Sum-rule bounds on the frontier π polarizability of methyl acrylate

Methyl acrylate, C₄H₆O₂, has the SMILES C=CC(=O)OC, whose order numbers its heavy atoms. Its heavy atoms are held planar, with these (x, y, z) in Å and their images under x → −x: C1 (0, 0.03, −2.51), C2 (0, −0.58, −1.32), C3 (0, 0.21, −0.06), O4 (0, 1.42, 0.02), O5 (0, −0.62, 1.01), C6 (0, 0.04, 2.29), H on C1 (0, 1.12, −2.57), H on C1 (0, −0.52, −3.44), H on C6 (0.89, 0.66, 2.40), H on C6 (0, −0.76, 3.03). The other hydrogens lie on the outer bisectors, with C–H = 1.09 Å. π means odd in x. Ĥ is the Coulomb Hamiltonian of 8 π electrons (38 more are frozen) in 7 orbitals: π₁² π₂² π₃² π₄² of Hartree–Fock (RHF) in cc-pVDZ, and the 3 virtual π combinations closest to the STO-3G space. Its rounded integrals define a finite-basis problem, not the continuum one. Energies are in Eh, with totals counted from E(RHF) = −304.702 Eh. The Fock levels are π₁ −0.665 (39% on O5), π₂ −0.551 (26% on O4), π₃ −0.458 (49% on O5), π₄ −0.390 (47% on C2), π₅ 0.191 (37% on C1), π₆ 0.364 and π₇ 0.633 (52% on H). Percentages are uncertified weights of orbitals on atoms (all H together) and, below, of vectors in excitations i → a of the RHF determinant (only the largest are listed).

ψ is the lowest of 490 ¹A′ states (in Cs). An excited state n, at ω above it, has strength s = |⟨n|Z|ψ⟩|², where Z sums the electrons' coordinates. Bound α_zz = 2Σs/ω, and likewise α_yy, in atomic units, from the sums m_k = Σsωᵏ, which are expectation values in ψ, and a sharp floor under ω. Bounds are rounded outwards. Widths are taken from the printed bounds; other table entries, intermediate steps and diagnostics use unrounded values.

Z takes ψ into 489 excited ¹A′ states, as 68% π₄ → π₅, 11% π₃ → π₅ and 4.8% π₃ → π₇. The lowest (44% π₃ → π₅) has ω ≥ Δ = 0.387. Both ψ and Δ come from an untimed diagonalization, and are then verified. The sums are m₀ = 2.84181, m₁ = 1.27693, m₂ = 0.605773 and m₃ = 0.312368. Putting every ω at Δ gives Unsöld's α_zz ≤ 2m₀/Δ = 5.6836/0.387 ≈ 14.7. The mean is a₁ = m₁/m₀ = 0.44934, so by convexity α_zz ≥ 5.6836/0.44934 ≈ 12.64. With the variance b₁² = m₂/m₀ − a₁² ≈ 0.01126, the worst case is a 2×2 matrix with elements a₁, b₁ and a* that has one level at Δ. That needs a* = 0.387 + 0.01126/(0.44934 − 0.387) ≈ 0.5676, so α_zz ≤ 5.6836/(0.44934 − 0.01126/0.5676) ≈ 13.24. From m₃ the true element is a₂ ≈ 0.8060, and 5.6836/(0.44934 − 0.01126/0.8060) ≈ 13.054 is a lower bound again. In general the sums through m_2k fix k Lanczos steps, and α_zz = 2m₀/(a₁ − b₁²/(a₂ − b₂²/…)). As the derivatives of 1/ω alternate in sign, this is too low when cut off after a_k (Gauss), and too high when closed by the a* that puts a pole at Δ (Radau):
k | a_k | b_k | a* | α_zz ≥ | ≤ | width/middle
1 | 0.4493 | 0.1061 | 0.5676 | 12.64 | 13.24 | 4.6%
2 | 0.8060 | 0.2740 | 0.7019 | 13.054 | 13.120 | 0.50%
3 | 1.462 | 0.5759 | 0.8231 | 13.083 | 13.096 | 0.099%
4 | 1.463 | 0.7222 | 1.203 | 13.0891 | 13.0923 | 0.024%

The 4 steps take 0.7 ms. At k = 2, Gauss puts the rounded strengths 2.642 at 0.420 and 0.200 at 0.835, and Radau 1.769 at 0.387, 1.018 at 0.526 and 0.054 at 1.044. The uncertified spectrum's main lines are 0.138 at 0.387 (44% π₃ → π₅), 1.76 at 0.402 (64% π₄ → π₅) and 0.619 at 0.463 (21% π₃ → π₅). Radau's pole at Δ gives 70% of its bound, but the real level only 5.4% of α_zz. The upper side has 43% of the unrounded slack. The oscillator strengths sum to 2m₁ = 2.55, against 8 active electrons.

Y takes ψ into 489 excited ¹A′ states, as 21% π₃ → π₅, 21% π₄ → π₆ and 12% π₂ → π₇. The lowest (44% π₃ → π₅) has ω ≥ Δ = 0.387. Here m₀ = 3.163, so α_yy ≤ 6.326/0.387 ≈ 16.4, and then:
k | a_k | b_k | a* | α_yy ≥ | ≤ | width/middle
1 | 0.6203 | 0.2040 | 0.5653 | 10.1 | 11.6 | 14%
2 | 0.7606 | 0.1991 | 0.5900 | 11.18 | 11.30 | 1.1%
3 | 1.063 | 0.4997 | 0.9153 | 11.240 | 11.262 | 0.20%

By each table's last row, the difference α_zz − α_yy lies in [1.8271, 1.8523], and its sign is settled at k = 1. At a frequency ν < 0.387, 2/ω becomes 1/(ω − ν) + 1/(ω + ν). At k = 4, the ν² coefficient of α_zz lies in [73.37, 73.67], and α_zz(ν) in:
ν | k = 1 | k = 2 | k = 4
0.12 | [13.62, 14.49] | [14.18, 14.31] | [14.2421, 14.2513]
0.23 | [17.1, 19.6] | [18.47, 19.04] | [18.700, 18.776]
0.35 | [32.1, 63.4] | [41.6, 57.3] | [45.1, 50.7]

Changing C2–C3 from 1.49 Å (moving its two sides rigidly), with new orbitals:
C2–C3 | Δ | m₀ | a₁ | b₁ | α_zz at k = 1 | at k = 4
1.30 Å | 0.345 | 3.140 | 0.4195 | 0.113 | [14.96, 15.91] | [15.6176, 15.6233]
1.60 Å | 0.406 | 2.697 | 0.4650 | 0.102 | [11.59, 12.07] | [11.9540, 11.9564]
1.80 Å | 0.427 | 2.506 | 0.4863 | 0.0963 | [10.30, 10.66] | [10.5611, 10.5626]

So α_zz falls at each step from 1.30 Å to 1.80 Å.